Ground-state conditions on ⟨ZZ⟩ for the spin-1/2 XXZ model in a field on a six-coordinated trigonal net, J = (1, 1, 1), Δ = 3, h = 10

Spins 1/2 with Pauli matrices X, Y, Z sit on an infinite six-coordinated trigonal net. Its 3D cell has six sites (A1 to A6), and A2(0,1,0) is A2 shifted by (0,1,0) cells. Each cell's 18 bonds form three symmetry classes:
class 1, J₁ = 1: A1–A2, A1–A2(0,1,0), A3–A5, A3–A5(1,0,0), A4–A6, A4–A6(0,0,1) (making chains)
class 2, J₂ = 1: A1–A2(0,0,−1), A1–A2(−1,1,0), A3–A5(0,0,−1), A3–A5(1,−1,0), A4–A6(0,−1,0), A4–A6(1,0,1) (making chains)
class 3, J₃ = 1: A1–A4, A1–A5(1,1,−1), A2–A3, A2–A6(1,0,0), A3–A6(0,−1,1), A4–A5 (making chains)
H = Σ J (XᵢXⱼ + YᵢYⱼ + Δ ZᵢZⱼ) − h Σ Zᵢ counts each bond once, with Δ = 3 and h = 10. Bound z₃, the mean of ⟨ZZ⟩ over the class-3 bonds, from both sides, for every periodic state that has the least energy per site, e.

Bounds and ranges are rounded outwards (lower ends down, upper ends up). Widths and percentages come from the printed numbers.

Let t₁, t₂, t₃ be the means of ⟨XX + YY⟩ over each class, z₁, z₂, z₃ those of ⟨ZZ⟩ over each class and m that of ⟨Z⟩ over the sites. Then e = t₁ + t₂ + t₃ + 3z₁ + 3z₂ + 3z₃ − 10m. Averaged over spin rotations about z, a bond has ⟨XX⟩ = ⟨YY⟩ = t/2. A ground state is stationary, ⟨[H, O]⟩ = 0 for any local O. It is also stable, ⟨P†[H, P]⟩ ≥ 0, as no local operator P can lower its energy (Bratteli–Kishimoto–Robinson). Both conditions are linear in the state, so they survive averaging over symmetries.

Call A1 site 0 and its neighbours A2, A2(0,1,0), A2(0,0,−1), A2(−1,1,0), A4, A5(1,1,−1) sites 1 to 6. Then
  [H, X₀]/2i = −10Y₀ + 3Y₀Z₁ + 3Y₀Z₂ + 3Y₀Z₃ + 3Y₀Z₄ + 3Y₀Z₅ + 3Y₀Z₆ − Z₀Y₁ − Z₀Y₂ − Z₀Y₃ − Z₀Y₄ − Z₀Y₅ − Z₀Y₆
  [H, Y₀]/2i = 10X₀ − 3X₀Z₁ − 3X₀Z₂ − 3X₀Z₃ − 3X₀Z₄ − 3X₀Z₅ − 3X₀Z₆ + Z₀X₁ + Z₀X₂ + Z₀X₃ + Z₀X₄ + Z₀X₅ + Z₀X₆
For P = aX₀ + ibY₀, stability reads a²(10m − 6z₁ − 6z₂ − 6z₃ − t₁ − t₂ − t₃) + 2ab(−10 + 18m) + b²(10m − 6z₁ − 6z₂ − 6z₃ − t₁ − t₂ − t₃) ≥ 0 for all real a and b. In particular a = ±b gives 56m − 12z₁ − 12z₂ − 12z₃ − 2t₁ − 2t₂ − 2t₃ − 20 ≥ 0 and −16m − 12z₁ − 12z₂ − 12z₃ − 2t₁ − 2t₂ − 2t₃ + 20 ≥ 0.

Any state bounds e from above. These repeat a unit along the given cell vectors, perhaps with commuting or disjoint gates on top, so that interval arithmetic can evaluate them on the infinite lattice.
optimized unit | repeated by | e ≤
six unentangled spins | (1,0,0) (0,1,0) (0,0,1) | −7 + 10⁻⁶
six spins with 18 commuting gates exp(−iθSᶻSᶻ), one a bond, in local axes | (1,0,0) (0,1,0) (0,0,1) | −7.2418
one 12-site cluster | (1,1,0) (1,0,1) (0,1,1) | −7.1065
one 12-site cluster joined by three 4-site gates | (1,1,0) (1,0,1) (0,1,1) | −7.1775

The matrix ⟨P†Q⟩ over any list of operators is positive semidefinite in every state. A ground state averaged over symmetries keeps its energy, so entries can be equated under translations and 12 point operations, and many vanish or coincide by spin symmetries and time reversal. Optimizing over the remaining entries, or moments, is a semidefinite program, whose dual certificate is verified in interval arithmetic. The list is centred on A1, with 1 included, and reach is the sum of an operator's sites' distances from the centre, in bonds. This positivity uses X, Y, Z to reach 2 (111); H's own bond strings to reach 1 (18); other Pauli strings on bonds to reach 1 (36). Stability uses X, Y, Z to reach 1 (21); bond strings to reach 1 (54). The equations come from those short products O of two listed operators whose commutator needs no new moment. Each row minimizes and maximizes z₃, and also e where no trial energy is assumed.
row | constraints | moments | equations | z₃ | width, of the possible 2 | e | seconds for z₃
1 | positivity, and e at most the unentangled state's | 508 | 0 | −0.813 to 0.046 | 43% | ≥ −8.3840 | 0.5
2 | positivity, and e at most the best trial state's | 508 | 0 | −0.789 to −0.034 | 38% | ≥ −8.3840 | 0.5
3 | positivity and stationarity, with no trial state | 508 | 6 | −1.000 to 1.000 | 100% | −8.3839 to 19.0001 | 0.3
4 | row 3, and stability for P on one site | 508 | 6 | −0.949 to 0.844 | 90% | −8.3839 to −2.7777 | 0.5
5 | row 3, and stability for sums of one-site operators | 508 | 6 | −0.949 to 0.767 | 86% | −8.3839 to −2.9164 | 0.5
6 | row 5, with bond strings in those sums | 913 | 27 | −0.928 to 0.685 | 81% | −8.3839 to −3.5359 | 2
7 | row 6 without stationarity | 913 | 0 | −0.928 to 0.685 | 81% | −8.3840 to −3.5359 | 1
8 | row 6, and e at most the best trial state's | 913 | 27 | −0.788 to −0.034 | 38% | ≥ −8.3839 | 2
9 | row 8 with longer lists | 3109 | 27 | −0.717 to −0.140 | 29% | ≥ −8.1519 | 29

A row inherits any bound of a row whose constraints it includes, where that is tighter than its own solve gave. Row 9 takes three-spin products to reach 2 (405) for positivity. The trial energy alone (row 2) leaves a window of 0.755, stability and stationarity alone (row 6) leave 1.613, and together (row 8) they leave 0.754. With no wavefunction at all, the conditions prove e ≤ −3.5359, which is weaker than even the unentangled state.

The rows' certificates aren't printed. Row 9 gives the best lower bound on e, and a trial state the best upper one. So −8.1519 ≤ e ≤ −7.2418, which is 0.2418 to 1.1519 below the unentangled state's −7.
The result is −0.717 ≤ z₃ ≤ −0.140, from row 9. The unentangled state has −0.333, and the best trial state has −0.327. Row 8 also bounds other symmetry-averaged means:
mean | proved range
t₁ | −1.049 to 0.460
t₂ | −1.051 to 0.457
t₃ | −0.997 to 0.497
XX on A1–A6 (2 steps apart) | −0.381 to 0.386
XX on A1–A3(0,0,−1) (2 steps apart) | −0.412 to 0.426
XX on A1–A4(0,1,0) (3 steps apart) | −0.431 to 0.696

At other fields, row 6 needs no trial state to give:
h | z₃ | e | width of e's range, relative to its lower end
4 | −0.985 to 0.950 | −7.8832 to −1.6230 | 79%
6 | −0.985 to 0.907 | −7.9734 to −2.0424 | 74%
8 | −0.968 to 0.778 | −8.1316 to −2.6823 | 67%
12 | −0.878 to 0.635 | −8.7331 to −4.5969 | 47%
14 | −0.824 to 0.632 | −9.1819 to −5.8745 | 36%
18 | −0.695 to 0.783 | −10.6338 to −9.0406 | 15%